The 1sσ level of NBe¹⁰⁺ at R = 0.3 bohr

An electron in ℝ³ has H = −½Δ − 7/r_A − 4/r_B in atomic units, with A and B fixed 0.3 apart. In ξ = (r_A+r_B)/0.3 and η = (r_B−r_A)/0.3, 1sσ has axial angular momentum m = 0, no node in ξ and no node in η. We enclose the 1sσ eigenvalue E.

Bounds are rounded outwards (lower ones down, upper ones up). Gaps and percentages come from the printed numbers, unless stated otherwise.

At R = 0 the level is the 1s state of charge 11, at −121/2. At large R, 1sσ becomes A's n = 1 parabolic state with n₁ = 0, n₂ = 0, at −49/2.

With E = −(200/9)p², 2r_Ar_B(H−E) splits into
X = −∂(ξ²−1)∂ + p²(ξ²−1) − 3.3ξ on ξ > 1 and Y = −∂(1−η²)∂ + p²(1−η²) − 0.9η on |η| < 1.
Let α be X's lowest eigenvalue, and β Y's lowest. Both grow with p, and they cancel at the p of 1sσ. So any p and λ with α ≥ λ ≥ −β prove E ≥ −(200/9)p², and the reverse inequalities prove the reverse.

For a lower bound take p = 1.325 and λ = −0.92, and put ν = 3.3/2p = 66/53 and x = 2.65(ξ−1). Expand in Laguerre functions, f = e^(−x/2) Σ cₖLₖ(x). X is the diagonal 5.3(k+1/2) − ν(ν−1) − 3.3, plus D†D with D = x d/dx + x/2 − 13/53. D†D is a sum of squares that link neighbouring k. Dropping the squares that reach k ≥ 2 can only lower X + 0.92. It leaves a diagonal tail ≥ 10.5 and this form, exact in the proof and rounded here:
−0.03545c₀² + 5.265c₁² + (0.2453c₀ + c₁)².
Gaussian elimination, here and below on the exact form, gives the pivots 0.0247 (c₀), 3.83 (c₁). Each negative one counts an eigenvalue under λ, and with no negative pivot, α ≥ −0.92.

On series Σ (2l+1)uₗPₗ(η) of Legendre polynomials, Y − 0.92 has the form Σ [(2l+1)(l²+l−1.82)uₗ² + 0.9(l+1)(uₗ−uₗ₊₁)² + 1.755625(l+1)(l+2)(uₗ−uₗ₊₂)²/(2l+3)]. Dropping the squares that reach l ≥ 4 leaves a tail ≥ 18.18 and this symmetric 4×4 band matrix:
l | diagonal | to l+1 | to l+2 | pivot
0 | 0.2504 | −0.9 | −1.170 | 0.250
1 | 5.347 | −1.8 | −2.107 | 2.11
2 | 26.57 | −2.7 | – | 4.02
3 | 76.07 | – | – | 55.2
With no negative pivot, β ≥ 0.92 and E ≥ −(200/9)(1.325)² ≥ −39.02.

For an upper bound keep every square, but set the coefficients with k ≥ 2 or l ≥ 4 to zero, which can only raise α and β. At p = 1.315, λ = −0.93 and ν = 330/263, X + 0.93 gives
−0.05965c₀² + 5.200c₁² + (0.2548c₀ + c₁)² + (−0.7452c₁)²,
which is about −0.048 at (c₀, c₁) = (16, −1), so α < −0.93. Y − 0.93 gives Σ [(2l+1)(l²+l−1.83)uₗ² + 0.9(l+1)(uₗ−uₗ₊₁)² + 1.729225(l+1)(l+2)(uₗ−uₗ₊₂)²/(2l+3)], which is about −0.016 at (u₀, u₁, u₂, u₃) = (16, 3, 1, 0). So β < 0.93 and E < −38.42.

Keeping N Laguerre and L Legendre terms, and tuning p, gives these bounds on E. The spreads are the distances between the two bounds on α, and on β, at the true p.
N | L | α spread | β spread | lower | upper | gap/(−E) | time
0 | 0 | – | – | −91.1 | none | – | 6 ms
2 | 2 | 0.0008 | 1 | −65.5 | −37.6 | 72% | 9 ms
2 | 4 | 0.0008 | 0.008 | −38.69 | −38.57 | 0.31% | 8 ms
2 | 6 | 0.0008 | 4×10⁻⁶ | −38.584 | −38.572 | 0.031% | 8 ms
3 | 6 | 4×10⁻⁵ | 4×10⁻⁶ | −38.57551 | −38.57495 | 0.0015% | 6 ms
4 | 6 | 3×10⁻⁶ | 4×10⁻⁶ | −38.575166 | −38.575070 | 0.00025% | 8 ms
5 | 8 | 3×10⁻⁷ | 5×10⁻¹⁰ | −38.5750856 | −38.5750812 | 1.1×10⁻⁵% | 8 ms
6 | 8 | 5×10⁻⁸ | 5×10⁻¹⁰ | −38.57508298 | −38.57508238 | 1.6×10⁻⁶% | 8 ms
The first row, with no squares, solves 2p + 1.65/p − 2.7225/p² = 4.2. With long cuts but one whole group of squares omitted, the bound is −64.3 without p²(1−η²) (67% too low), −48.3 without 0.9(1−η) (25% too low) and −39.23 without D†D (1.7% too low).

Uncertified, the eigenfunctions of X and Y for 1sσ have ⟨ξ⟩ = 1.409, ⟨ξ²⟩ = 2.150, ⟨η⟩ = 0.375 and ⟨η²⟩ = 0.425. So ⟨1/r_A⟩ = (20/3)(1.409 + 0.375)/(2.150 − 0.425) = 6.89, ⟨1/r_B⟩ = (20/3)(1.409 − 0.375)/(2.150 − 0.425) = 4.00. Their unrounded values give ⟨−½Δ⟩ = 25.7 and, by the virial theorem, dE/dR = 43.

Changing the number of η nodes from 0, cuts that reach a gap of 0.01% before rounding give:
level | ξ, η nodes | p | N | L | E
1sσ | 0, 0 | 1.3 | 3 | 5 | [−38.578, −38.574]
2pσ | 0, 1 | 0.91 | 3 | 5 | [−18.568, −18.565]
3dσ | 0, 2 | 0.56 | 3 | 6 | [−6.9679, −6.9676]
4fσ | 0, 3 | 0.41 | 4 | 6 | [−3.8123, −3.8122]
5gσ | 0, 4 | 0.33 | 5 | 7 | [−2.4271, −2.4270]